A moment bootstrap for the t–J model on the Lieb lattice at n = 2/3

Spin-½ electrons move on an infinite two-dimensional lattice with sites A, B and C in each cell, and the operators c are projected so that no site is doubly occupied. Each cell's bonds, with the far end's cell offset in brackets, are A–B, A–C, B–A(1,0), C–A(0,1). Coordination numbers are 4 for A, and 2 for B and C.

  H = Σ_bonds [−t T_ij + J(S_i·S_j − (1/4) n_i n_j)],

with T_ij = Σ_σ (c†_iσ c_jσ + h.c.), n_i = n_i↑ + n_i↓ and S_i the spin at i. Here t = 1 and J = 0.4. There are n = 2/3 electrons per site, or 2 per cell, and e is the ground-state energy per site. Which families of operators raise the lower bound on e most?

Bounds on e are rounded outwards (lower ones down, upper ones up). Gaps and percentages come from the rounded bounds.

For any operators O_a, the matrix ⟨O_a† O_b⟩ is positive semidefinite. The expectation values (moments) of a ground state averaged over the symmetries of H obey this. So the least energy of all symmetric moments that do, and that have the given density, is a lower bound, which a sum of squares certifies. Sites are named by position, so B10 is site B of cell (1,0). The equations of motion
  [c↑(A11), H] = −[c↑(B01) + c↑(C10) + c↑(B11) + c↑(C11)] − 0.1 [n(B01) + n(C10) + n(B11) + n(C11)] c↑(A11) + 0.2([S(B01) + S(C10) + S(B11) + S(C11)]·σ c(A11))↑ + 0.5 n(A11) [c↑(B01) + c↑(C10) + c↑(B11) + c↑(C11)] − (S(A11)·σ [c(B01) + c(C10) + c(B11) + c(C11)])↑,
  [c↑(B00), H] = −[c↑(A00) + c↑(A10)] − 0.1 [n(A00) + n(A10)] c↑(B00) + 0.2([S(A00) + S(A10)]·σ c(B00))↑ + 0.5 n(B00) [c↑(A00) + c↑(A10)] − (S(B00)·σ [c(A00) + c(A10)])↑
suggest which O to try, with σ the Pauli matrices.

Positive density matrices on single bonds, kept throughout, give e ≥ −1.0856. At that optimum the amplitudes g = ⟨c†_i↑ c_j↑⟩ around site A have Σg² = 4 × 0.175² ≈ 0.123, within Pauli's limit ⟨n↑⟩(1 − ⟨n↑⟩) = 0.285 × 0.715 ≈ 0.204. Operators are taken from windows: those of radius 0 to 6, counted in bonds, around the site B00 hold 1, 3, 9, 15, 31, 41 and 65 sites. Taking as O every c_i and c†_i in the largest window gives −1.0381. That optimum has Σg² = 4 × 0.160² ≈ 0.102. The site is empty, spin up or spin down with probabilities 0.332, 0.334 and 0.334, and Cauchy–Schwarz limits Σg² to 0.332 × 0.334 ≈ 0.111. With windows of radius 0, 1, 2, 3, 5 and 6 this bound is −1.0856, −1.0856, −1.0594, −1.0460, −1.0387 and −1.0381.

Upper bounds come from trial states. Uncorrelated sites, filled at random, have energy −8/135. A Fermi sea with one fixed spin direction on each site (a net spin of 0.33 per site) gives e ≤ −0.6387. Separate strips holding 15/16 of the bonds, in matrix-product states of bond dimension 120, give e ≤ −0.6901. A gap is the distance from a lower bound to −0.6901, relative to the energy −8/135 + 0.6901 ≈ 0.6308 gained over the uncorrelated sites.

Each round now tries every remaining family and keeps the best. One-site operators fill the window of radius 3, and the others that of radius 2, which has 8 bonds. Here a pair i, j is a bond; a triple i, j, k is any three connected sites; l is two bonds from i; ñ_i = n_i − 2/3. Adjoints and all spin components are included. The 5-site ρ is the density matrix of the sites B01 C10 A11 B11 C11. A ground state also has ⟨[H, O]⟩ = 0, which is tried for number-conserving O of low degree whose equation needs no new moments. Trials above a size limit were skipped. Each entry is the rise of the rounded lower bound, in percent of the distance 0.3480 from −1.0381 to the upper bound, and 0 stands for anything under 0.05.
family | new moments at first | round 1 | round 2 | round 3 | round 4
{n_i, S_i, c†_i c_j} | 96 | 43.8 | 0.1 | 0.3 | 0
c_i c_j | 18 | 0 | 0 | 0 | 0
ñ_i c_j | 127 | 35.2 | 0.3 | 0.6 | kept
S_i c_j | 151 | 70.1 | kept | kept | kept
S_i S_j | 24 | 5.2 | 0 | 0 | 0
ñ_i ñ_j | 12 | 0 | 0 | 0 | 0
c†_i c_j c_k | 979 | 27.9 | 2.4 | not tried | not tried
c†_i c_l | 66 | 0 | 0 | 0 | 0
S_i c_l | 285 | 0 | 3.2 | kept | kept
S_i S_l | 55 | 0 | 0 | 0 | 0
5-site ρ | 111 | 66.6 | 0.2 | 0.4 | 0.2
⟨[H, O]⟩ = 0 | 0 | no equations | no equations | 0.1 | 0.1
Once S_i c_j is in, the gain from S_i c_l grows from 0% to 3.2%. Most of what 5-site ρ offered in round 1 is also supplied by S_i c_j. Most of what {n_i, S_i, c†_i c_j} offered in round 1 is also supplied by S_i c_j.

In the ladder each row adds to those above it. The last columns are some uncertified means at one optimum. Sums and limits use their unrounded values.
added | moments | largest matrix | seconds for this solve alone | lower bound | gap | T_ij | S_i·S_j | n_i n_j | Σg² | its Cauchy–Schwarz limit
bonds only | 5 | 2 | <0.1 | −1.0856 | 63% | 0.700 | −0.214 | 0.285 | 0.123 | 0.123
c_i | 74 | 65 | <0.1 | −1.0381 | 55% | 0.640 | −0.260 | 0.347 | 0.102 | 0.111
S_i c_j | 225 | 81 | 0.2 | −0.7940 | 16% | 0.513 | −0.116 | 0.363 | 0.066 | 0.122
S_i c_l | 602 | 107 | 1 | −0.7827 | 15% | 0.512 | −0.098 | 0.362 | 0.065 | 0.121
ñ_i c_j | 805 | 123 | 2 | −0.7807 | 14% | 0.510 | −0.100 | 0.358 | 0.065 | 0.121
5-site ρ | 878 | 123 | 2 | −0.7799 | 14% | 0.509 | −0.100 | 0.359 | 0.065 | 0.121
A spin with four neighbours has Σ_j S_i·S_j ≥ −1.5. In the row 'c_i', site A holds a spin with probability 0.668, which allows −1.002, yet the sum is −1.041. The later rows respect this to 0.01 at that site.

From the bound −0.7799 after round 4, leaving out c_i costs 0.0261; S_i c_j costs 0.0173; S_i c_l costs 0.0117; ñ_i c_j costs 0.0015; 5-site ρ costs 0.0008.

The gap 0.0898 of the best bound splits among the terms of H by the difference of their uncertified means:
term | coefficient per site | mean in the bound | in the best trial state | part of the gap
T_ij | −4/3 | 0.509 | 0.453 | 0.075
S_i·S_j | 8/15 | −0.100 | −0.074 | 0.014
n_i n_j | −2/15 | 0.359 | 0.355 | 0.001

Result: −0.7799 ≤ e ≤ −0.6901, a gap of 14%. The best mean-field energy found, −0.6387, is too high by 0.0514 to 0.1412.